A Landau-level droplet of ten spin-polarized fermions at L = 50 with inverse-square repulsion: bounds from smaller clusters

Ten spin-polarized fermions in the plane are restricted to one Landau level, with orbitals of angular momentum 0, 1, 2, … and total angular momentum L = 50, which leaves 7 states. A pair of relative angular momentum m (odd) has the energy V_m = 1/m, which is 1/r² in the lowest level, scaled. Bound the least interaction energy E.

Bounds are rounded outwards (lower ones down, upper ones up), the certificate's constant down, and the first term of each S(x) up. Gaps come from the printed numbers.

The energy is Σ V_m n_m, where n_m ≥ 0 is the mean number of pairs with that m, so conditions on the n_m bound it from below. The m of the 45 pairs sum to 10/2 times the part of L that isn't in the centre of mass, so Σ m n_m ≤ 10·50/2 = 250, a mean m ≤ 50/9. The optimum, on the convex hull of V_m, is n₅ = 32.5 and n₇ = 12.5, with V₅ = 0.2 and V₇ = 1/7, so E ≥ 32.5·0.2 + 12.5·(1/7) → 8.28.

The guiding-centre structure factor at wave number √x is a mean square. Averaged over directions, that says S(x) = 5 exp(x/2) + Σ n_m L_m(x) ≥ 0, with Laguerre's L_m. With the first term rounded up, that optimum has S(0.6) ≈ 6.75 + 32.5·(−0.534) + 12.5·(−0.504) ≈ −16.9. Imposing it at 19 points up to x = 5 gives 16.07, at n₁ ≈ 8.12, n₃ ≈ 17.29, n₇ ≈ 9.80, n₁₁ ≈ 2.93 and n₁₃ ≈ 6.86 (rounded afterwards). The rounded certificate is V_m ≥ 0.9575 − 0.078 m + 0.817 L_m(0.7) + 0.00814 L_m(1.5) + 0.121 L_m(2) for m = 1, 3, …, 49, so E ≥ 45·0.9575 − 0.078·250 − 0.817·7.1 − 0.00814·10.59 − 0.121·13.6 ≥ 16.05. The unrounded certificate, which isn't printed, proves the stronger 16.07.

Clusters give another bound. Let e_k(M) be the least energy of k particles with angular momentum M. Any k of the ten have the same energy per pair as the whole, and a mean internal M ≤ 50(k − 1)/9, so the lower convex hull of e_k over all M ≤ 50 bounds that energy. Only M near the mean are listed, but the hull also takes in the others, bounded by diagonalization or by the hull for k − 1.
k = 3, mean M ≤ 100/9: for M = 7 to 16, e₃ ≥ 1.3, 1.3, 0.7543, 0.7543, 0.7236, 0.55, 0.55, 0.5452, 0.4305, 0.4305. The hull rests on M = 9 and 12, so E ≥ (45/3)·[(8/27)·0.7543 + (19/27)·0.55] ≥ 9.15.
k = 4, mean M ≤ 50/3: for M = 12 to 21, e₄ ≥ 2.4621, 2.4107, 1.817, 1.817, 1.7725, 1.7541, 1.2795, 1.2795, 1.2419, 1.1829. The hull rests on M = 14 and 18, so E ≥ (45/6)·[(1/3)·1.817 + (2/3)·1.2795] ≥ 10.94.
k = 5, mean M ≤ 200/9: for M = 18 to 27, e₅ ≥ 3.7861, 3.7861, 3.3085, 3.3085, 2.9873, 2.9873, 2.9278, 2.4497, 2.4497, 2.3918. The hull rests on M = 20 and 25, so E ≥ (45/10)·[(5/9)·3.3085 + (4/9)·2.4497] ≥ 13.17.
k = 6, mean M ≤ 250/9: for M = 23 to 32, e₆ ≥ 6.2664, 5.9419, 5.4401, 5.4401, 5.1243, 5.1243, 4.8282, 4.3643, 4.3643, 4.3616. The hull rests on M = 25 and 30, so E ≥ (45/15)·[(4/9)·5.4401 + (5/9)·4.3643] ≥ 14.52.
k = 7, mean M ≤ 100/3: for M = 29 to 38, e₇ ≥ 8.8342, 8.5443, 8.0615, 7.8245, 7.3839, 7.3839, 7.1653, 6.8057, 6.8057, 6.4951. The hull rests on M = 33 and 39, so E ≥ (45/21)·[(17/18)·7.3839 + (1/18)·6.0675] ≥ 15.66.
k = 8, mean M ≤ 350/9: for M = 34 to 43, e₈ ≥ 11.8621, 11.541, 11.2684, 11.2684, 10.8411, 10.5553, 10.1153, 9.9372, 9.5664, 9.5664. The hull rests on M = 35 and 40, so E ≥ (45/28)·[(2/9)·11.541 + (7/9)·10.1153] ≥ 16.76.

From above, the best single configuration, in the orbitals 0, 1, 2, 3, 4, 6, 7, 8, 9, 10, has n₁, n₃, …, n₁₅ ≈ 12.12, 9.12, 7.08, 5.38, 3.92, 2.74, 1.92, 1.46 and, from all its unrounded n_m, E ≤ 18.35. Diagonalization gives 11.68, 9.13, 7.36, 5.63, 3.95, 2.56, 1.72, 1.47 and E ≤ 17.99.
bound | largest matrix | E ≥ | gap/17.99 | time
pairs | 1 | 8.28 | 54% | –
pairs and S(x) | 1 | 16.07 | 11% | 30 ms
k = 3 | 21 | 9.15 | 49% | 10 ms
k = 4 | 84 | 10.94 | 39% | 30 ms
k = 5 | 333 | 13.17 | 27% | 0.1 s
k = 6 | 454 | 14.52 | 19% | 0.1 s
k = 7 | 1579 | 15.66 | 13% | 2 s
k = 8 | 638 | 16.76 | 6.8% | 0.2 s

For L = 47 to 52, the best of these methods, rerun at each L (reaching k = 8, 8, 8, 8, 6 and 6, with clusters capped at 1,600 states), put E in [17.83, 19.11], [17.47, 18.79], [17.12, 18.40], [16.76, 17.99], [15.70, 17.61], [15.38, 17.28].